BH⁵⁺ at a bond length of 1: a two-sided bound from Temple's inequality, and the terms that raise the lower bound

An electron moves around two fixed nuclei on the z axis: A, of charge 5, at z = −0.5, and B, of charge 1, at z = 0.5. The boron nucleus is A, not B. The electron's distances are a from A and b from B. E is the ground-state energy. In atomic units, without the constant Coulomb energy between A and B,
  H = −∇²/2 + V, with V = −5/a − 1/b.
The task is to bound E from both sides, without a basis set. Proved bounds are rounded outwards at each step, starting from unrounded values. The window and the final percentages come from the printed energies, and a number after “at most” is rounded up.

The configurations are |a − b| ≤ 1 ≤ a + b. Let c = (a² + b² − 1)/(2ab), the cosine of the angle between the directions to A and B. The lowest state is unique and has no nodes, so it is a function of a and b. With Δ = ∇²,
  |∇a|² = 1, |∇b|² = 1, ∇a·∇b = c, Δa = 2/a, Δb = 2/b.

Let E₁ be the next level among states of this form, or the start of their continuum if there is none. On these states (H − E)(H − E₁) ≥ 0, as no level lies between. For a trial state with mean ⟨H⟩ < E₁ and variance σ² = ⟨H²⟩ − ⟨H⟩², that gives
  ⟨H⟩ − σ²/(E₁ − ⟨H⟩) ≤ E ≤ ⟨H⟩ (Temple's inequality).
E₁ may be replaced by a proved lower bound that is still above ⟨H⟩, but not by a variational estimate, which is too high. So first bound E₁ from below.

Give the nuclei shares κ₁ and κ₂ of the kinetic energy, with κ₁ + κ₂ = 1. The two parts are hydrogen-like, with levels −25/(2κ₁n²) and −1/(2κ₂n²) for n ≥ 1. At the best split, these add up to −(5/n₁ + 1/n₂)²/2. By Weyl's inequality, n₁ = n₂ = 1 bounds the lowest level, and n₁ = 2, n₂ = 1 the second. This proves E₁ ≥ −6.125.

That argument ignores how much the two nuclei's lowest orbitals overlap. The Birman–Schwinger principle uses it. Let T = (k² − ∇²)/2. The eigenvalues of T⁻¹(1/a) are 1/(kn) for n ≥ 1, and the largest belongs to the Sturmian exp(−ka). So in the inner product ⟨f|T|g⟩,
  kT⁻¹(5/a + 1/b) ≤ 3 + (5Π₁ + Π₂)/2,
where Π₁ and Π₂ project on the two nuclei's Sturmians. Their overlap is O = (1 + w) exp(−w), with w = k, so the second largest eigenvalue of 5Π₁ + Π₂ is Λ = 3 − √(4 + 5O²). At most one level lies below −k²/2 if 3 + Λ/2 ≤ k. Iterate, working from unrounded values and rounding k up:
  k | O | Λ | 3 + Λ/2
  3.5 | 0.1359 | 0.9770 | 3.4885
  3.49 | 0.1369 | 0.9767 | 3.4883
The condition holds at k = 3.49, which proves E₁ ≥ −6.10.

The better of these is E₁ ≥ −6.1. Now take ψ = P exp(−S). For any function g,
  H(g exp(−S)) = (Wg + ∇S·∇g − Δg/2) exp(−S), with W = V + ΔS/2 − |∇S|²/2.
The variance is the mean square of Hψ/ψ − ⟨H⟩, the deviation of the local energy. Each round shows how much of it lies in a few regions, but chooses its term by scanning a fixed list of 13 terms for P and 3 for S, with S limited to three terms in all. A constant in a denominator is tried at two values, and the better is used. Terms are ranked by the lower bound that they give. The best term, one of the next four, the one with the lowest ⟨H⟩ and a few drawn at random are shortlisted and optimized more thoroughly, and the best of them is kept. A large variational calculation, which is no part of the proof, is done first to set the regions and the constants, to measure gains and to judge when to stop.
The tables below are only computed. Those of the shortlists use unrounded values, and leave out near-ties with the best. For each state that is kept, P is optimized again after S is rounded, and ⟨H⟩ and σ² are enclosed by quadrature with rigorous error bounds.

Start with S = 5a + 0.04b and P = 1. The local energy is
  W = −0.96/b − 12.5008 − 0.2c,
so its mean and variance follow from those of its terms, which are shown rounded:
  term | mean | covariances with the terms so far
  1/b | 1.002914 | 0.05308
  c | 0.192583 | −0.0953, 0.3112
Then ⟨H⟩ ≈ −13.502114 and σ² ≤ 0.0248. Temple's correction is at most 0.0248/7.40 ≤ 0.00336, which proves −13.50548 ≤ E ≤ −13.50211.

Round 1. Of four regions, which may overlap, those with the most variance are:
  region | probability | share of σ² | mean deviation there
  b < 0.5 | under 0.5% | 50% | −1.3
  a > 0.6 | 6% | 61% | −0.06
  c < −0.7 | 9% | 31% | −0.09
With S = αa + βb, some shortlisted terms for P have these values of ∇S·∇g − Δg/2:
  g = 1/(0.5 + b)²: 2/(b(0.5 + b)³) − 2β/(0.5 + b)³ − 2αc/(0.5 + b)³ − 3/(0.5 + b)⁴
  g = a²: −3 + 2αa + 2βac
  g = ab: −a/b − b/a − c + αb + βa + αac + βbc
With all the parameters optimized again for each shortlisted term:
  term | its coefficient | ⟨H⟩ | σ² | lower bound
  1/(0.5 + b)² in P | 0.081 | −13.502619 | 0.0166 | −13.50486
  a² in P | no gain (meaning under about 1% of what is left to gain)
  (a − b)² in S | −0.042 | −13.503610 | 0.00798 | −13.50469
  (a − b)²/(a + b) in P | 0.015 | −13.502744 | 0.0188 | −13.50528
  ab in P | −0.090 | −13.503251 | 0.0116 | −13.50481
Keep (a − b)² in S. Rounded, S = 4.92a + 0.125b − 0.043(a − b)² and P = 1.
Then ⟨H⟩ ≈ −13.503615 and σ² ≤ 0.00796. Temple's correction is at most 0.00796/7.40 ≤ 0.00108, which proves −13.50470 ≤ E ≤ −13.50361.

Round 2. Of four regions, which may overlap, those with the most variance are:
  region | probability | share of σ² | mean deviation there
  b < 0.5 | 1% | 61% | −0.53
  a > 0.6 | 6% | 76% | 0.05
  c < −0.7 | 9% | 16% | within ±0.005
With S = αa + βb + γ(a − b)², some shortlisted terms for P have these values of ∇S·∇g − Δg/2:
  g = 1/(a + b): 1/(a(a + b)²) + 1/(b(a + b)²) − α(1 + c)/(a + b)² − β(1 + c)/(a + b)² − 2(1 + c)/(a + b)³
  g = (a − b)³: −3(a − b)²/a + 3(a − b)²/b + 6(a − b)(c − 1) + 3α(1 − c)(a − b)² + 3β(a − b)²(c − 1) + 12γ(1 − c)(a − b)³
  g = (a + b)²: −2(a + b)/a − 2(a + b)/b − 2(1 + c) + 2α(1 + c)(a + b) + 2β(1 + c)(a + b)
  g = a: −1/a + α + 2γ(1 − c)(a − b) + βc
With all the parameters optimized again for each shortlisted term:
  term | its coefficient | ⟨H⟩ | σ² | lower bound
  1/(a + b) in P | −0.028 | −13.503814 | 0.00529 | −13.50453
  (a − b)³ in P | 0.032 | −13.503868 | 0.00398 | −13.50441
  (a + b)² in P | −0.014 | −13.503819 | 0.00530 | −13.50454
  a in P | 0.31 | −13.503733 | 0.00586 | −13.50452
Keep (a − b)³ in P. Rounded, S = 4.87a + 0.178b − 0.116(a − b)² and P = 1 + 0.033(a − b)³.
Then ⟨H⟩ ≈ −13.5038740 and σ² ≤ 0.00398. Temple's correction is at most 0.00398/7.40 ≤ 5.38×10⁻⁴, which proves −13.504412 ≤ E ≤ −13.503873.

Round 3. Of four regions, which may overlap, those with the most variance are:
  region | probability | share of σ² | mean deviation there
  a < 0.1 | 8% | 10% | −0.015
  b < 0.5 | 1% | 31% | 0.03
  a > 0.6 | 6% | 55% | 0.10
With S = αa + βb + γ(a − b)², some shortlisted terms for P have these values of ∇S·∇g − Δg/2:
  g = (a − b)⁴: −4(a − b)³/a + 4(a − b)³/b + 12(a − b)²(c − 1) + 4α(1 − c)(a − b)³ + 4β(a − b)³(c − 1) + 16γ(1 − c)(a − b)⁴
  g = ab: −a/b − b/a − c + αb + βa + 2γa(a − b)(c − 1) + 2γb(1 − c)(a − b) + αac + βbc
With all the parameters optimized again for each shortlisted term:
  term | its coefficient | ⟨H⟩ | σ² | lower bound
  (a − b)⁴ in P | 0.029 | −13.5038887 | 0.00278 | −13.504264
  ab in P | −0.054 | −13.5040287 | 0.00170 | −13.504259
  (a + b)² in P | −0.013 | −13.5040282 | 0.00174 | −13.504264
  a in P | −0.28 | −13.5040005 | 0.00170 | −13.504230
Keep a in P, although ab in P gives a lower ⟨H⟩. Rounded, S = 4.56a + 0.19b − 0.13(a − b)² and P = 1 + 0.036(a − b)³ − 0.282a.
Then ⟨H⟩ ≈ −13.5040014 and σ² ≤ 0.00173. Temple's correction is at most 0.00173/7.40 ≤ 2.34×10⁻⁴, which proves −13.504236 ≤ E ≤ −13.504001.

Round 4. Of four regions, which may overlap, those with the most variance are:
  region | probability | share of σ² | mean deviation there
  b < 0.5 | 1% | 54% | 0.04
  a > 0.6 | 6% | 67% | −0.04
  c < −0.7 | 9% | 16% | 0.022
With S = αa + βb + γ(a − b)², some shortlisted terms for P have these values of ∇S·∇g − Δg/2:
  g = 1/(2 + b)²: 2/(b(2 + b)³) − 2β/(2 + b)³ + 4γ(1 − c)(a − b)/(2 + b)³ − 2αc/(2 + b)³ − 3/(2 + b)⁴
  g = a²: −3 + 2αa + 4γa(1 − c)(a − b) + 2βac
  g = b: −1/b + β + 2γ(a − b)(c − 1) + αc
With all the parameters optimized again for each shortlisted term:
  term | its coefficient | ⟨H⟩ | σ² | lower bound
  1/(2 + b)² in P | −0.45 | −13.5040262 | 0.00138 | −13.504213
  (a − b)/(a + b) in P | no gain
  (a − b)⁴ in P | 0.020 | −13.5040331 | 6.66×10⁻⁴ | −13.504123
  a² in P | 0.14 | −13.5040504 | 7.73×10⁻⁴ | −13.504155
  b in P | no gain
  1/(a + b) in P | −0.013 | −13.5040290 | 0.00138 | −13.504216
Keep (a − b)⁴ in P, although a² in P gives a lower ⟨H⟩. Rounded, S = 4.56a + 0.18b − 0.146(a − b)² and P = 1 + 0.075(a − b)³ − 0.285a + 0.0203(a − b)⁴.
Then ⟨H⟩ ≈ −13.50402936 and σ² ≤ 7.00×10⁻⁴. Temple's correction is at most 7.00×10⁻⁴/7.40 ≤ 9.46×10⁻⁵, which proves −13.5041240 ≤ E ≤ −13.5040293.

Round 5. Of four regions, which may overlap, those with the most variance are:
  region | probability | share of σ² | mean deviation there
  b < 0.5 | 1% | 16% | 0.03
  a > 0.6 | 6% | 60% | −0.042
  c < −0.7 | 9% | 8% | 0.012
With all the parameters optimized again for each shortlisted term:
  term | its coefficient | ⟨H⟩ | σ² | lower bound
  b in P | 0.39 | −13.50405310 | 3.54×10⁻⁴ | −13.5041010
  ab in P | −0.023 | −13.50405125 | 4.78×10⁻⁴ | −13.5041159
  1/(2 + b)² in P | −0.49 | −13.50405247 | 3.94×10⁻⁴ | −13.5041056
  1/(a + b) in P | −0.018 | −13.50406508 | 2.43×10⁻⁴ | −13.5040979
  a² in P | 0.11 | −13.50405794 | 4.09×10⁻⁴ | −13.5041132
Keep 1/(a + b) in P. Rounded, S = 4.66a + 0.194b − 0.144(a − b)² and P = 1 + 0.0768(a − b)³ − 0.208a + 0.0223(a − b)⁴ − 0.018/(a + b).
Then ⟨H⟩ ≈ −13.50406512 and σ² ≤ 2.44×10⁻⁴. Temple's correction is at most 2.44×10⁻⁴/7.40 ≤ 3.30×10⁻⁵, which proves −13.5040982 ≤ E ≤ −13.5040651.
Only five rounds were planned, so stop here.

The window is 3.3×10⁻⁵ wide, at most 2.5×10⁻⁶ of the binding energy below the continuum at 0. The large variational calculation gives E ≈ −13.5040712 and E₁ ≤ −4.55 (computed). So 82% of the window lies below E, and a better bound on E₁ could cut Temple's correction by at most 18%.